Four strictly correlated electrons in a row of three model atoms

On a continuous line, the density ρ is a sum of normalized peaks, with weights 1 for exp(−|x|), 2 for exp(−1.5|x − 2|) and 1 for exp(−|x − 8|). Pairs at distance d repel with w = exp(−d/5)/d. V is the least mean repulsion of any plan, a joint distribution of the four positions with density ρ.

Bounds on the repulsion are rounded outwards (lower ones down, upper ones up), but the terms of a sum to the nearest. Gaps come from the printed numbers.

Let N(x) be the mean number to the left of x. For falling, convex w, Seidl's plan is optimal (Colombo, De Pascale and Di Marino): draw t uniformly from (0, 1), and put the electrons where N(x) = t, t + 1, t + 2 and t + 3. It keeps the count in every interval as steady as whole numbers allow. Here the electrons' territories meet at x = 0.92, 2.04 and 4.77.

To bound its energy, cut t into K equal slices. Since w is convex, a pair's mean repulsion in a slice is at least w at its mean distance (Jensen), and at most the chord of w there, drawn across all distances that the positions' ranges allow (w at the least, if they are unbounded). For K = 5, with the chords from unrounded positions:
t | ranges of the positions | mean positions | repulsion ≥ | ≤
0 to 0.2 | −∞ to −0.98, 0.92 to 1.28, 2.04 to 2.20, 4.77 to 7.09 | −1.96, 1.11, 2.12, 6.25 | 0.176 + 0.108 + 0.024 + 0.809 + 0.070 + 0.106 ≥ 1.29 | 1.69
0.2 to 0.4 | −0.98 to −0.31, 1.28 to 1.55, 2.20 to 2.39, 7.09 to 7.78 | −0.60, 1.42, 2.29, 7.47 | 0.331 + 0.194 + 0.025 + 0.966 + 0.049 + 0.069 ≥ 1.63 | 1.76
0.4 to 0.6 | −0.31 to 0.09, 1.55 to 1.75, 2.39 to 2.67, 7.78 to 8.22 | −0.10, 1.65, 2.52, 8.00 | 0.403 + 0.226 + 0.024 + 0.966 + 0.044 + 0.061 ≥ 1.72 | 1.85
0.6 to 0.8 | 0.09 to 0.49, 1.75 to 1.91, 2.67 to 3.14, 8.22 to 8.92 | 0.29, 1.83, 2.87, 8.53 | 0.477 + 0.231 + 0.023 + 0.781 + 0.039 + 0.057 ≥ 1.60 | 1.73
0.8 to 1 | 0.49 to 0.92, 1.91 to 2.04, 3.14 to 4.77, 8.92 to ∞ | 0.71, 1.98, 3.70, 9.92 | 0.611 + 0.184 + 0.017 + 0.412 + 0.026 + 0.046 ≥ 1.29 | 1.59

Averaging over the slices, with the last upper bound standing for V in gap/V:
K | V ≥ | V ≤ | gap/V | time
1 | 1.38 | no bound | – | 0.01 s
2 | 1.45 | 2.81 | 89% | 0.02 s
5 | 1.506 | 1.724 | 14% | 0.03 s
20 | 1.5277 | 1.5444 | 1.1% | 0.1 s
100 | 1.52947 | 1.53054 | 0.070% | 0.5 s
500 | 1.529595 | 1.529683 | 0.0058% | 2 s

The dual certificate is the Kantorovich potential u, whose slope at x is the leftward force from the other electrons when one is at x. With u(−∞) = 0, uncertified and from unrounded positions:
x | ρ | N(x) | the others | u′ | u
−3 | 0.026 | 0.025 | 1.0, 2.1, 5.3 | 0.09 | 0.21
−2 | 0.071 | 0.070 | 1.1, 2.1, 6.1 | 0.15 | 0.33
−1 | 0.20 | 0.195 | 1.3, 2.2, 7.1 | 0.27 | 0.53
0 | 0.57 | 0.550 | 1.7, 2.6, 8.1 | 0.47 | 0.90
1 | 0.52 | 1.040 | −2.6, 2.1, 5.6 | 0.82 | 1.54
2 | 1.6 | 1.934 | 0.8, 3.8, 10.0 | −0.37 | 2.37
3 | 0.36 | 2.755 | 0.4, 1.9, 8.7 | −0.89 | 1.17
4 | 0.093 | 2.950 | 0.8, 2.0, 10.3 | −0.31 | 0.64
5 | 0.045 | 3.010 | −3.9, 0.9, 2.1 | −0.16 | 0.43
6 | 0.073 | 3.064 | −2.1, 1.0, 2.1 | −0.09 | 0.31
7 | 0.19 | 3.183 | −1.1, 1.3, 2.2 | −0.06 | 0.23
8 | 0.50 | 3.500 | −0.1, 1.7, 2.5 | −0.05 | 0.18
9 | 0.18 | 3.816 | 0.5, 1.9, 3.2 | −0.04 | 0.14
10 | 0.068 | 3.932 | 0.8, 2.0, 3.8 | −0.03 | 0.10
11 | 0.025 | 3.975 | 0.9, 2.0, 4.3 | −0.02 | 0.08

Moving the peaks, with their shapes fixed (K = 200):
centres | V ≥ | V ≤
0, 1, 4 | 2.46456 | 2.46511
0, 1.5, 6 | 1.87923 | 1.87966
0, 3, 12 | 1.14123 | 1.14153
0, 4, 16 | 0.94576 | 0.94607